Temple's inequality for the spin-1/2 XXZ model on a strip of three triangles

The bonds ⟨ij⟩ are 1–2, 1–3, 2–3, 2–4, 3–4, 3–5, 4–5. H = Σ J [Δ SᵢᶻSⱼᶻ − SᵢˣSⱼˣ − SᵢʸSⱼʸ], in the sector whose total Sᶻ is N below its maximum. Enclose the lowest eigenvalue E₀ for
  (a) N = 2; J = 4; Δ = 1/2
  (b) N = 2; J = 4; Δ = −2
  (c) N = 2; J = 4; Δ = −1/2

Bounds on energies and overlaps are rounded outwards (lower ones down, upper ones up). Percentages come from the rounded numbers as printed.

(a) No off-diagonal element is positive, so by Perron–Frobenius some ground state is nonnegative and has every symmetry. Up to the site permutation (1 5)(2 4), the amplitudes (with their weights) are ψ₁ on ↓↓↑↑↑ (2), ψ₂ on ↓↑↓↑↑ (2), ψ₃ on ↓↑↑↓↑ (2), ψ₄ on ↓↑↑↑↓ (1), ψ₅ on ↑↓↓↑↑ (2), ψ₆ on ↑↓↑↓↑ (1). The weight w counts the configurations that share an amplitude. H is symmetric for the squared norm Σ wψ², and ⟨H⟩ = Σ wψ(Hψ)/Σ wψ². On the amplitudes, H acts as
  (Hψ)₁ = (1/2)ψ₁ − 2ψ₂ − 2ψ₃ − 2ψ₅
  (Hψ)₂ = −2ψ₁ − (1/2)ψ₂ − 2ψ₃ − 2ψ₄ − 2ψ₅
  (Hψ)₃ = −2ψ₁ − 2ψ₂ − (3/2)ψ₃ − 2ψ₄ − 2ψ₅ − 2ψ₆
  (Hψ)₄ = −4ψ₂ − 4ψ₃ − (1/2)ψ₄
  (Hψ)₅ = −2ψ₁ − 2ψ₂ − 2ψ₃ − (7/2)ψ₅ − 2ψ₆
  (Hψ)₆ = −4ψ₃ − 4ψ₅ − (1/2)ψ₆

Delete row and column 3. What is left maps (3, 3, 2, 5, 3) to (−29/2, −43/2, −13, −71/2, −43/2), so none of its levels is below the smallest entry-by-entry ratio of the second vector to the first (Barta). By interlacing, the second level of these equations is at least β = −43/6. Then ⟨(H − E₀)(H − β)⟩ ≥ 0 gives E₀ ≥ ⟨H⟩ − σ²/(β − ⟨H⟩), for a state of variance σ² with ⟨H⟩ < β (Temple), while E₀ ≤ ⟨H⟩.

ψ = (2, 3, 4, 3, 4, 3) has Hψ = (−21, −55/2, −36, −59/2, −38, −67/2), and
  ⟨ψ|ψ⟩ = 8 + 18 + 32 + 9 + 32 + 9 = 108
  ⟨ψ|Hψ⟩ = −84 − 165 − 288 − 177/2 − 304 − 201/2 = −1030
  ⟨Hψ|Hψ⟩ = 882 + 3025/2 + 2592 + 3481/4 + 2888 + 4489/4 = 9867
So ⟨H⟩ = −1030/108 = −515/54 ≤ −9.5370 and σ² = 9867/108 − (1030/108)² ≈ 0.4060. In terms of the three sums, Temple's bound is (β⟨ψ|Hψ⟩ − ⟨Hψ|Hψ⟩)/(β⟨ψ|ψ⟩ − ⟨ψ|Hψ⟩), so E₀ ≥ [−(43/6)·(−1030) − 9867]/[−(43/6)·108 + 1030] = −233/24 ≥ −9.7084.

ψ = (7, 9, 12, 9, 13, 11) has Hψ = (−129/2, −173/2, −116, −177/2, −247/2, −211/2), and
  ⟨ψ|ψ⟩ = 98 + 162 + 288 + 81 + 338 + 121 = 1088
  ⟨ψ|Hψ⟩ = −903 − 1557 − 2784 − 1593/2 − 3211 − 2321/2 = −10412
  ⟨Hψ|Hψ⟩ = 16641/2 + 29929/2 + 26912 + 31329/4 + 61009/2 + 44521/4 = 99664
So ⟨H⟩ = −10412/1088 = −2603/272 ≤ −9.5698 and σ² = 99664/1088 − (10412/1088)² ≈ 0.0209. Then E₀ ≥ [−(43/6)·(−10412) − 99664]/[−(43/6)·1088 + 10412] ≥ −9.5786. This state's squared overlap with the ground state is at least (β − ⟨H⟩)/(β − E₀) (Eckart), and so by the lower bound at least 0.996.

Hence −9.5786 ≤ E₀ ≤ −9.5698, a gap of 0.11% of the trial energy's depth below the best unsymmetrized configuration (at −3/2). Numerically (uncertified) E₀ ≈ −9.57234, so the lower bound has 71% of the slack.

(b) Now
  (Hψ)₁ = −2ψ₁ − 2ψ₂ − 2ψ₃ − 2ψ₅
  (Hψ)₂ = −2ψ₁ + 2ψ₂ − 2ψ₃ − 2ψ₄ − 2ψ₅
  (Hψ)₃ = −2ψ₁ − 2ψ₂ + 6ψ₃ − 2ψ₄ − 2ψ₅ − 2ψ₆
  (Hψ)₄ = −4ψ₂ − 4ψ₃ + 2ψ₄
  (Hψ)₅ = −2ψ₁ − 2ψ₂ − 2ψ₃ + 4ψ₅ − 2ψ₆
  (Hψ)₆ = −4ψ₃ − 4ψ₅ + 2ψ₆

Delete row and column 2. What is left maps (5, 3, 2, 3, 4) to (−22, −10, −8, −12, −16), so β = −22/5.

ψ = (3, 2, 2, 2, 2, 2) has Hψ = (−18, −14, −10, −12, −10, −12), and
  ⟨ψ|ψ⟩ = 18 + 8 + 8 + 4 + 8 + 4 = 50
  ⟨ψ|Hψ⟩ = −108 − 56 − 40 − 24 − 40 − 24 = −292
  ⟨Hψ|Hψ⟩ = 648 + 392 + 200 + 144 + 200 + 144 = 1728
So ⟨H⟩ = −292/50 = −5.84 and σ² = 1728/50 − (292/50)² = 0.4544. Then E₀ ≥ [−(22/5)·(−292) − 1728]/[−(22/5)·50 + 292] = −277/45 ≥ −6.1556.

ψ = (15, 11, 9, 10, 9, 9) has Hψ = (−88, −64, −54, −60, −52, −54), and
  ⟨ψ|ψ⟩ = 450 + 242 + 162 + 100 + 162 + 81 = 1197
  ⟨ψ|Hψ⟩ = −2640 − 1408 − 972 − 600 − 936 − 486 = −7042
  ⟨Hψ|Hψ⟩ = 15488 + 8192 + 5832 + 3600 + 5408 + 2916 = 41436
So ⟨H⟩ = −7042/1197 = −1006/171 ≤ −5.8830 and σ² = 41436/1197 − (7042/1197)² ≈ 0.0064. Then E₀ ≥ [−(22/5)·(−7042) − 41436]/[−(22/5)·1197 + 7042] ≥ −5.8874. This state's squared overlap with the ground state is at least 0.997.

Hence −5.8874 ≤ E₀ ≤ −5.8830, a gap of 0.11% of the trial energy's depth below the best unsymmetrized configuration (at −2). Numerically E₀ ≈ −5.88375, so the lower bound has 83% of the slack.

(c) Now
  (Hψ)₁ = −(1/2)ψ₁ − 2ψ₂ − 2ψ₃ − 2ψ₅
  (Hψ)₂ = −2ψ₁ + (1/2)ψ₂ − 2ψ₃ − 2ψ₄ − 2ψ₅
  (Hψ)₃ = −2ψ₁ − 2ψ₂ + (3/2)ψ₃ − 2ψ₄ − 2ψ₅ − 2ψ₆
  (Hψ)₄ = −4ψ₂ − 4ψ₃ + (1/2)ψ₄
  (Hψ)₅ = −2ψ₁ − 2ψ₂ − 2ψ₃ − (1/2)ψ₅ − 2ψ₆
  (Hψ)₆ = −4ψ₃ − 4ψ₅ + (1/2)ψ₆

Delete row and column 3. What is left maps (3, 3, 2, 4, 3) to (−31/2, −33/2, −11, −20, −29/2), so β = −11/2.

ψ = (3, 4, 4, 4, 4, 4) has Hψ = (−51/2, −28, −32, −30, −32, −30), and
  ⟨ψ|ψ⟩ = 18 + 32 + 32 + 16 + 32 + 16 = 146
  ⟨ψ|Hψ⟩ = −153 − 224 − 256 − 120 − 256 − 120 = −1129
  ⟨Hψ|Hψ⟩ = 2601/2 + 1568 + 2048 + 900 + 2048 + 900 = 17529/2
So ⟨H⟩ = −1129/146 ≤ −7.7328 and σ² = (17529/2)/146 − (1129/146)² ≈ 0.2334. Then E₀ ≥ [−(11/2)·(−1129) − 17529/2]/[−(11/2)·146 + 1129] = −2555/326 ≥ −7.8375.

ψ = (8, 9, 10, 9, 10, 10) has Hψ = (−62, −139/2, −77, −143/2, −79, −75), and
  ⟨ψ|ψ⟩ = 128 + 162 + 200 + 81 + 200 + 100 = 871
  ⟨ψ|Hψ⟩ = −992 − 1251 − 1540 − 1287/2 − 1580 − 750 = −13513/2
  ⟨Hψ|Hψ⟩ = 7688 + 19321/2 + 11858 + 20449/4 + 12482 + 5625 = 209703/4
So ⟨H⟩ = (−13513/2)/871 ≤ −7.7571 and σ² = (209703/4)/871 − ((13513/2)/871)² ≈ 0.0165. Then E₀ ≥ [−(11/2)·(−13513/2) − 209703/4]/[−(11/2)·871 + 13513/2] ≥ −7.7645. This state's squared overlap with the ground state is at least 0.996.

Hence −7.7645 ≤ E₀ ≤ −7.7571, a gap of 0.10% of the trial energy's depth below the best unsymmetrized configuration (at −1/2). Numerically E₀ ≈ −7.75880, so the lower bound has 77% of the slack.